Two proposed lower bounds for masses 1, 1 and ∞ and charges −1, −1/2 and 5/4

In the 3D continuum (ħ = 1), three particles with masses 1, 1 and ∞ and charges −1, −1/2 and 5/4 have
H = p₁²/2 + p₂²/2 + 1/(2r₁₂) − 5/(4r₁₃) − 5/(8r₂₃).
E is the bottom of the spectrum, with particle 3 fixed, with no exchange symmetry imposed.
Test these claims.
(a) Particle 1 has at least −25/32, and screens particle 2's attraction from 5/8 to 1/8, so E ≥ −25/32 − 1·(1/8)²/2.
(b) The state exp(−5r₁₃/4 − 5r₂₃/8) minimizes the rest of H, and any change to it costs energy, so adding its repulsion gives E ≥ −125/128 + (1/2)·55/108.

Final and intermediate bounds are rounded outwards (lower ones down, upper ones up) unless marked otherwise, with their coefficients rounded in the safe direction. The gap comes from the printed bounds.

1. A trial state. Any state's mean energy bounds E from above. Put r₁₂ = x + y, r₁₃ = x + z, r₂₃ = y + z, with volume r₁₂r₁₃r₂₃ dx dy dz. For the weight exp(−αx − βy − γz), let Π = αβγ. In units of 1/Π³, the overlap (the integral of 1) is 2(α + β + γ)(αβ + αγ + βγ) − 4Π, and the integral of 1/r₁₂ is 2α²β² + (α + β + γ)Π. By parts, ψ = e^(−F) has ⟨p²⟩ = ⟨∇²F⟩/2. Take ψ = exp(−7r₁₃/2 − r₂₃/2).
ψ² has (α, β, γ) = (7, 1, 8), Π = 56 and overlap 2·16·71 − 4·56 = 2048. 1/r₁₂ gives 2·7² + 896 = 994, 1/r₁₃ gives 2·56² + 896 = 7168 and 1/r₂₃ gives 2·8² + 896 = 1024.
Then p₁² gives (7/2)·7168 = 25088 and p₂² gives (1/2)·1024 = 512. The kinetic energy is (1/2)·25088 + (1/2)·512 = 12800 and the net attraction is −(1/2)·994 + (5/4)·7168 + (5/8)·1024 = 9103.
Multiplying the exponents by λ gives ⟨H⟩ ≤ 6.25λ² − 4.4448λ. At λ ≈ 0.3556, E ≤ −4.4448²/(4·6.25) ≤ −0.7902.

2. A bound that holds. Without 1/(2r₁₂) the ground state is exp(−5r₁₃/4 − 5r₂₃/8), at −25/32 − 25/128 = −125/128, and the next level is 75/512 higher. The bare ground state has ⟨r₁₂⟩ = 3/(5/2) + 3/(5/4) − (3·(5/4)² + 7·(5/4)·(5/8) + 3·(5/8)²)/(2·(15/8)³) = 74/27, so by Cauchy–Schwarz 1/(2r₁₂) is at least (1/2)/(74/27) times its projector. That lifts this one state and leaves the next level where it is.
E ≥ −125/128 + min((1/2)/(74/27), 75/512) = −425/512 ≥ −0.8301.

3. The claims.
(a) comes to −0.7891 (rounded down), and is false: the trial state lies at least 0.0011 below it. By Newton's theorem 1/(2r₂₃) is the most that a spherical cloud can repel, so this is an upper bound.
(b) comes to −0.7220 (rounded down), and is false: the trial state lies at least 0.0682 below it. A small change costs only at second order, and lowers the repulsion at first order. First-order perturbation theory is an upper bound.

Result: −0.8301 ≤ E ≤ −0.7902. The gap is 5.0% of the trial state's total binding, 0.7902.